The Hartree–Fock weight in PSe, from energy moments

PSe has a bond of 2.05 Å, with z pointing from P to Se. Ĥ is the Coulomb Hamiltonian of 11 electrons (38 more are frozen) in 8 orbitals: 10σ² 11σ² 12σ² 5π⁴ 6π¹ of Hartree–Fock (ROHF) in cc-pVTZ, and the 2 virtual combinations closest to the STO-3G space. Its rounded integrals define a finite-basis problem, not the continuum one. Energies are in mEh, with totals counted from E(ROHF) = −2740.623 Eh. The spin-averaged Fock levels are 10σ −954 (66% on Se), 11σ −683 (60% on P), 12σ −437 (51% on P), 5π −402/−390, 6π −142/55 and 13σ 326 (56% on P). Percentages are uncertified weights of orbitals on atoms and, below, of vectors in excitations i → a of the ROHF determinant (only the largest are listed).

ψ is the lowest of 252 ²B₁ states (in C₂v), with energy E₀. Bound w = |⟨Φ|ψ⟩|², for the ROHF determinant Φ, from its Lanczos coefficients a_k (diagonal) and b_k, which encode its energy moments, and a sharp floor under the second level. Bounds are rounded outwards. Widths are taken from the printed bounds; other table entries, intermediate steps and diagnostics use unrounded values.

As exceptions, (V/D)², the share of the variance and the share of the slack come from the printed numbers.

The second ²B₁ level (93% 5π → 6π), rounded down, is β = 77. A verified Cholesky factorization of Ĥ − β plus a rank-one term proves that only ψ lies below it (this step needs the whole matrix, and is not timed below). So w is Φ's whole weight below 77. These are the heaviest excitations in ψ, each with the norm V and mean energy D of its part of ĤΦ, and the first-order weight (V/D)² (all uncertified):
excitation | coupling V | energy D | (V/D)² | weight in ψ
5π² → 6π² | 118 | 583 | 0.041 | 0.034
12σ 5π → 6π 13σ | 138 | 880 | 0.025 | 0.015
5π → 6π | 8 | 147 | 0.0030 | 0.0096
12σ² → 13σ² | 77 | 992 | 0.0060 | 0.0033
11σ² → 6π² | 63 | 941 | 0.0045 | 0.0031

Their V² make up 74% of the variance, b₁² = 240.91². With a₁ = 0, Cantelli's inequality gives w ≥ 77²/(77² + 240.91²) ≈ 0.092. Next, a₂ = 1155.03, so the Ritz values are 577.515 ∓ √(577.515² + 240.91²) = −48.23 and 1203.26. As E₀ is below the first, averaging (Ĥ − 1203.26)² in Φ gives w ≤ (240.91² + 1203.26²)/1251.49² ≈ 0.962 (Gauss). For the other side, the pivots of the Lanczos matrix minus β start from d₁ = −77, with d₂ = 1155.03 − 77 + 240.91²/77 = 1831.8. Closing the chain with a* = β + b₂²/d₂ = 77 + 534.10²/1831.8 = 232.7 makes β an eigenvalue, with the levels −122.4, 77 and 1433.2 (Gauss–Radau) and the lowest eigenvector (1, −0.5081, 0.7641). No spectrum with these moments has less weight below β (Chebyshev–Markov–Stieltjes), so w ≥ 1/(1 + 0.5081² + 0.7641²) ≈ 0.542.

Repeating this for 10 steps (1 ms to find a_k and b_k), the lowest levels also enclose E₀ (Lehmann, Ritz). The last column uses the uncertified w = 0.92415:
k | a_k | b_k | d_k | a* | E₀ ≥ | E₀ ≤ | w ≥ | w ≤ | width/(1 − w)
1 | 0 | 241 | −77 | −677 | −753.8 | 0 | 0.092 | 1 | 12
2 | 1155 | 534 | 1832 | 233 | −122.5 | −48.2 | 0.542 | 0.962 | 5.5
3 | 1724 | 819 | 1491 | 527 | −72.1 | −55.2 | 0.800 | 0.946 | 1.9
4 | 1921 | 1082 | 1394 | 916 | −63.5 | −57.2 | 0.873 | 0.939 | 0.87
5 | 2164 | 1047 | 1247 | 956 | −60.9 | −58.2 | 0.900 | 0.934 | 0.45
6 | 2107 | 854 | 1151 | 711 | −59.8 | −58.7 | 0.914 | 0.930 | 0.21
7 | 1572 | 753 | 861 | 735 | −59.38 | −58.95 | 0.9196 | 0.9268 | 0.095
8 | 1747 | 947 | 1012 | 963 | −59.25 | −59.05 | 0.9218 | 0.9256 | 0.050
9 | 2009 | 930 | 1047 | 904 | −59.183 | −59.096 | 0.9229 | 0.9249 | 0.026
10 | 2030 | 982 | 1126 | 932 | −59.156 | −59.116 | 0.92352 | 0.92448 | 0.013

At k = 3, 85% of the slack is in the lower bound, whose spectrum puts 0.16 at 77. The true second level has 0.00018, and the heaviest excited levels have 0.0066 at 118 (95% 5π → 6π), 0.0076 at 406 (71% 5π² → 6π²) and 0.0067 at 1010 (15% 11σ 5π² → 6π² 13σ), uncertified. Lowering β to 9 or −32 would leave w ≥ 0.552 or 0.135. Knowing E₀ = −59.13 would give Eckart's w ≥ 77/136.13 ≈ 0.565, and Gordon's w ≤ 1/(1 + (59.13/240.91)²) ≈ 0.944, and then [0.869, 0.934] at k = 2, [0.908, 0.929] at k = 3 and [0.9171, 0.9263] at k = 4.

Varying P–Se, with new orbitals each time:
P–Se | b₁ | a₂ | b₂ | β | w ≥ (Cantelli) | w at k = 2 | w later | heaviest excitation
1.80 Å | 228 | 1314 | 561 | 144 | 0.285 | [0.754, 0.973] | [0.9508, 0.9545] at k = 6 | 2.3% 5π² → 6π²
2.05 Å | 241 | 1155 | 534 | 77 | 0.092 | [0.542, 0.962] | [0.9218, 0.9256] at k = 8 | 3.4% 5π² → 6π²
2.40 Å | 249 | 964 | 508 | 8 | 0.001 | [0.199, 0.945] | [0.8472, 0.8511] at k = 11 | 5.2% 5π² → 6π²
2.80 Å | 209 | 806 | 463 | −43 | none | [0, 0.944] | [0.5461, 0.5511] at k = 15 | 21% 5π → 6π
3.30 Å | 156 | 886 | 281 | −58 | none | [0, 0.972] | [0.0583, 0.0626] at k = 19 | 62% 12σ 5π → 6π 13σ

So w falls at each step from 1.80 Å to 3.30 Å.